Random pinning in a harmonic Cairo pentagonal lattice: the zero-point energy

Atoms of mass 1 (A) and 1/4 (B) on the infinite Cairo pentagonal lattice have one displacement x each. An A site (1/3 of all) has 4 AB bonds, and a B site has 2 AB bonds and 1 BB bond. A bond costs ½K(x_i − x_j)², with K = 1 (AB) and 2 (BB), and each site has a tether ½x². Independently, with probability 1/5, each tether has its stiffness multiplied by 16.
Bound the quantum ground-state energy per atom, e, with ħ = 1.

Bounds and ranges, including those in percent, are rounded outwards (lower ends down, upper ends up). Gaps and other percentages come from the printed bounds.

Let ξ = 1 or 16 be the factor on a tether's stiffness, so that ξ_k = ⟨ξᵏ⟩ = 4, 52, 820, 13108. With D the force-constant matrix in mass-weighted coordinates, e = ½ tr √D per atom. This is 1.806865 to 1.806866 if every ξ = 1, and 3.720528 to 3.720529 if every ξ = 16. It is jointly concave in the ξ's and, as a trace norm, jointly convex in their square roots. By Jensen's inequality, the uniform crystal with ξ = 4 gives e ≤ 2.332, and that with ξ = 2.56 = ⟨√ξ⟩² gives e ≥ 2.099. Raising one ξ lowers D^(−1/2), and with it the slope of e in any other, so e is also concave in the probability. Two pure domains thus give e ≥ 4/5 × 1.806865 + 1/5 × 3.720528 ≥ 2.189.

At most μ₀ = 1 mode per atom can have ω > 0. The moments μ_k = tr Dᵏ per atom are sums over closed walks on the atoms. Staying has the weight (4 + ξ)/m on A and (4 + ξ)/m on B, and stepping along a bond −K/m. Using one tether j times brings a factor ξ_j:
μ₁ = 12 + 3ξ₁ = 24
μ₂ = 688/3 + 88ξ₁ + 11ξ₂ = 3460/3
μ₃ = 5120 + 2656ξ₁ + 516ξ₂ + 43ξ₃ = 77836
μ₄ = 362368/3 + 80128ξ₁ + (58528/3)ξ₂ + (4352/3)ξ₁² + 2736ξ₃ + 171ξ₄ = 17891956/3

Now 2e sums ω over the modes, and μ_k sums ω²ᵏ. By Hölder's inequality, e ≤ ½√(μ₀μ₁) ≤ 2.4495 and e ≥ ½√(μ₁³/μ₂) ≥ 1.7310. Polynomials that are nonnegative for ω ≥ 0 and have no odd power beyond ω, summed over the modes, do better:
(ω − 4)²(ω − 9)²(ω² + 26ω + 205) = ω⁶ − 230ω⁴ + 26365ω² − 158184ω + 265680 ≥ 0, so 316368e ≤ 265680μ₀ + 26365μ₁ − 230μ₂ + μ₃, or e ≤ 2.2475.
ω(ω − 4)²(ω − 9)²(205ω³ + 5330ω² + 48109ω + 158184) = 205ω⁸ − 41066ω⁶ + 2758285ω⁴ − 85710960ω² + 205006464ω ≥ 0, so 410012928e ≥ 85710960μ₁ − 2758285μ₂ + 41066μ₃ − 205μ₄, or e ≥ 2.0722.

Such polynomials with n double roots need the moments up to μ_2n, and the best roots are Gauss nodes. The moments are exact, from an expansion in the fluctuations of ξ with the listed number of terms.
n | μ_2n/μ_(2n−1) | terms | e ≥ | e ≤ | gap/upper bound | seconds from n − 1 to n
2 | 76.6 | 41 | 2.081 | 2.242 | 7.2% | 0.002
3 | 81.2 | 127 | 2.143 | 2.203 | 2.7% | 0.003
4 | 81.9 | 371 | 2.1701 | 2.1982 | 1.3% | 0.004
5 | 82.2 | 1063 | 2.1849 | 2.1953 | 0.47% | 0.007
6 | 82.5 | 2966 | 2.1918 | 2.1950 | 0.15% | 0.01
8 | 83.1 | 22024 | 2.194435 | 2.194689 | 0.012% | 0.1
10 | 83.7 | 157797 | 2.194647 | 2.194678 | 0.0014% | 0.9
12 | 84.2 | 1104921 | 2.194670 | 2.194677 | 0.00032% | 10
In all, 2.194670 ≤ e ≤ 2.194677.

The random mixture lies 0.231% to 0.232% above two pure domains. At other probabilities, with n = 12:
probability | μ₁ | μ₂ | e ≥ | e ≤ | excess over domains
0.1 | 19.5 | 4445/6 | 2.001123 | 2.001136 | 0.144% to 0.146%
0.25 | 26.25 | 16315/12 | 2.291182 | 2.291188 | 0.258% to 0.259%
0.5 | 37.5 | 14345/6 | 2.771302 | 2.771305 | 0.275% to 0.276%
0.75 | 48.75 | 41065/12 | 3.247648 | 3.247650 | 0.170% to 0.171%
0.9 | 55.5 | 24245/6 | 3.531776 | 3.531777 | 0.074% to 0.075%